Effective mass along ∇y from the ground state's density, in an oblique lattice with plane group p2

In the infinite continuum, H = −∇² + (∇²√ρ)/√ρ has ground state √ρ, where

ρ = 1 − 0.4 C₁ + 0.5 C₂
C₁ = cos x
C₂ = cos y

The coordinates are the phases of the reciprocal basis vectors, in which ∇² = ∂x² + 0.5∂x∂y + 1.25∂y². For small k along ∇y the lowest band is φ|k|². Bound φ = m/m*, which is also a mean-field condensate's superfluid fraction at this density.

Bounds are rounded outwards (lower ones down, upper ones up). Percentages come from the printed numbers.

For periodic u, the state √ρ exp(iκ(y + u)) has energy κ²J, where J = ⟨ρ|∇(y + u)|²⟩ is a mean over the cell. The best u is exact to order κ², so φ = min J/1.25. Term by term, 0.1 ≤ ρ ≤ 1.9, so φ ≥ 0.1. By Cauchy–Schwarz, any conserved current also gives a lower bound. A uniform one gives φ ≥ 1/⟨1/ρ⟩ ≥ 0.68. At fixed y, ρ averages to 1 + 0.5 cos y, so the best u(y) gives the harmonic mean of that, φ ≤ 0.87.

Any u has a residual r = ∇·ρ∇(y + u), and correcting it would lower J by exactly ⟨r (−∇·ρ∇)⁻¹ r⟩. Replacing ρ there by its extremes puts the minimum between J − R/0.1 and J − R/1.9, where R = ⟨r (−∇²)⁻¹ r⟩. These six waves are needed, with −∇²f = tf:

wave | t | mean square
f₁ = sin x | 1 | 1/2
f₂ = sin y | 1.25 | 1/2
f₃ = sin(x − y) | 1.75 | 1/2
f₄ = sin(x + y) | 2.75 | 1/2
f₅ = sin 2x | 4 | 1/2
f₆ = sin 2y | 5 | 1/2

∇y·∇C₁ = −0.25 f₁ and ∇y·∇C₂ = −1.25 f₂. So u = 0 has r = 0.1 f₁ − 0.625 f₂ and R = 0.1²×(1/2)/1 + 0.625²×(1/2)/1.25 ≈ 0.16125, giving −0.29 ≤ φ ≤ 0.94, which gains nothing from below. Next vary u in f₁ and f₂.

−∇·(C₁∇f₁) = f₅
−∇·(C₂∇f₁) = (3/8) f₃ + (5/8) f₄
−∇·(C₁∇f₂) = −(1/2) f₃ + (3/4) f₄
−∇·(C₂∇f₂) = (5/4) f₆

With coefficients c₁ and c₂, J = 1.25 − 0.1 c₁ + 0.625 c₂ + 0.5 c₁² + 0.625 c₂². Near its minimum, u = 0.1 f₁ − 0.5 f₂ has J ≈ 1.089 and
r = 0.08125 f₃ − 0.18125 f₄ + 0.04 f₅ + 0.3125 f₆.
Then R ≈ 0.01782 (54.8% from f₆, 33.5% from f₄, 10.6% from f₃ and the rest from f₅), so 0.72 ≤ φ ≤ 0.87. The best u has the symmetry of ∇y·∇ρ, and all such waves up to a cutoff give:

symmetrized waves in u | J/1.25 ≤ | φ ≥ | φ ≤ | width/(1 − φ) | time
2 with t ≤ 1.25 | 0.88 | 0.72 | 0.87 | 99.5% | 0.9 ms
5 with t ≤ 4 | 0.865 | 0.770 | 0.860 | 60% | 0.9 ms
11 with t ≤ 7 | 0.852 | 0.839 | 0.852 | 8.6% | 0.6 ms
25 with t ≤ 17 | 0.8499 | 0.8472 | 0.8498 | 1.7% | 9 ms
56 with t ≤ 38.25 | 0.84934 | 0.84914 | 0.84933 | 0.13% | 1 ms
125 with t ≤ 85 | 0.8492908 | 0.8492864 | 0.8492906 | 0.0028% | 2 ms

So 1.1774532 ≤ m*/m ≤ 1.1774591. Second order in ρ − 1 gives 1 − 0.16125/1.25, which is provably too high, by about 14% of 1 − φ. Along ∇x, φ lies in [0.900, 0.901], so that direction is lighter.

Changing the modulation gives:

ρ | second order | certified φ
1 − 0.2 C₁ + 0.25 C₂ | 0.968 | [0.966, 0.967]
1 + 0.5 C₂ | 0.875 | [0.866, 0.867]
1 − 0.4 C₁ | 0.996 | [0.995, 0.996]